Lowest level of a nonomino with free and hard walls

· A · · ·
· B · · ·
C D E F G
· H I · ·

In the union of these 9 unit squares, a particle has the energy ∫|∇ψ|² + ∮αψ², so that ∂ψ/∂n + αψ = 0 on the boundary. Here α = ∞ (hard, ψ = 0) along the right of AB and the bottom of FG; and α = 0 (free, or Neumann) on every other wall. Bound the lowest eigenvalue λ, in the continuum. Where is the coarse lower bound's slack?

Bounds are rounded outwards (lower ones down, upper ones up). Gaps come from the printed bounds.

Along a straight run of squares, the energy per unit probability is at least the lowest level of an interval with the same length and end coefficients.

direction | runs | length | α at the ends | level ≥
along x | A, B | 1 | 0, ∞ | 2.467
along x | CDEFG | 5 | 0, 0 | 0
along x | HI | 2 | 0, 0 | 0
along y | ABDH | 4 | 0, 0 | 0
along y | C | 1 | 0, 0 | 0
along y | EI | 2 | 0, 0 | 0
along y | F, G | 1 | 0, ∞ | 2.467

No square's two runs are cheaper than C's, so slicing gives only λ ≥ 0.

From above, try a piecewise bilinear ψ with these corner values:

 ·  1  0  ·  ·  ·
 ·  2  0  ·  ·  ·
18 11  0  3  1  0
17 14 10  0  0  0
 · 15 12 10  ·  ·

Summed over A to I, ∫|∇ψ|² = (16 + 456 + 172 + 640 + 316 + 34 + 4 + 88 + 496)/6 = 1111/3 and ∫ψ² = (28 + 588 + 8182 + 3064 + 496 + 52 + 4 + 5896 + 2536)/36 = 10423/18. So λ ≤ 6666/10423 ≤ 0.6396.

Hersch's method gives each shared edge its own number p, and adds p∫ψ² over that edge to the energy on one side and −p∫ψ² on the other, which changes nothing in total. Each square then separates into intervals with these Robin coefficients at their ends (α at walls), and λ is at least the lowest square's level. The table gives each interval's two coefficients and its ground state, with rounded constants and coordinates measured within the square, and adds up the exact levels, each rounded down.

square | x ends: ground state | y ends: ground state | level ≥
A | (0, ∞): cos(πx/2) | (−1.3, 0): cosh(1.45(1−y)) | 2.467 − 2.106 = 0.361
B | (0, ∞): cos(πx/2) | (−1.4, 1.3): cosh(1.41(1−y) + 1.6) | 2.467 − 1.979 = 0.488
C | (0, 0.3): cos(0.522x) | (0, 0): 1 | 0.272
D | (−0.3, 0): cosh(0.577(1−x)) | (−0.2, 1.4): sin(0.805(1−y) + 0.52) | −0.333 + 0.648 = 0.315
E | (0, 1.4): cos(0.967x) | (−0.5, 0): cosh(0.772(1−y)) | 0.934 − 0.596 = 0.338
F | (−1.4, 1.3): cosh(1.41(1−x) + 1.6) | (∞, 0): sin(πy/2) | −1.979 + 2.467 = 0.488
G | (−1.3, 0): cosh(1.45(1−x)) | (∞, 0): sin(πy/2) | −2.106 + 2.467 = 0.361
H | (0, 0.1): cos(0.311x) | (0, 0.2): cos(0.433y) | 0.096 + 0.187 = 0.283
I | (−0.1, 0): cosh(0.322(1−x)) | (0, 0.5): cos(0.653y) | −0.104 + 0.426 = 0.322

Hence λ ≥ 0.272, set by C. Subdividing tightens this. Each row below uses the optimal p on its grid for the lower bound, and Rayleigh–Ritz with piecewise biquadratic functions for the upper one. Graded parts grow as 1:3:5:… from both ends.

parts per side | numbers p | functions | lower | upper | gap/upper | time
1 | 9 | 45 | 0.308 | 0.518 | 41% | 8 ms
2 equal | 54 | 163 | 0.347 | 0.490 | 29% | 20 ms
4 graded | 252 | 615 | 0.395 | 0.461 | 14% | 50 ms
8 graded | 1080 | 2383 | 0.421 | 0.450 | 6.4% | 0.1 s
16 graded | 4464 | 9375 | 0.433 | 0.446 | 2.9% | 0.7 s

With undivided squares, the best p makes all 9 levels equal, and their Lagrange multipliers act as probabilities. On the best trial state the 9 inequalities have a total slack of 0.446 − 0.308 ≈ 0.14. The shares, uncertified, are:

square | multiplier | trial probability | slack
C | 24.1% | 32.2% | 6.2%
H | 25.8% | 26.5% | 2.1%
I | 21.1% | 16.7% | 25.2%
D | 15.3% | 15.3% | 25.6%
E | 10.1% | 6.4% | 27.3%
B | 2.0% | 2.1% | 6.1%
F | 1.4% | 0.6% | 7.5%
the other two together | 0.2% | 0.2% | <0.1%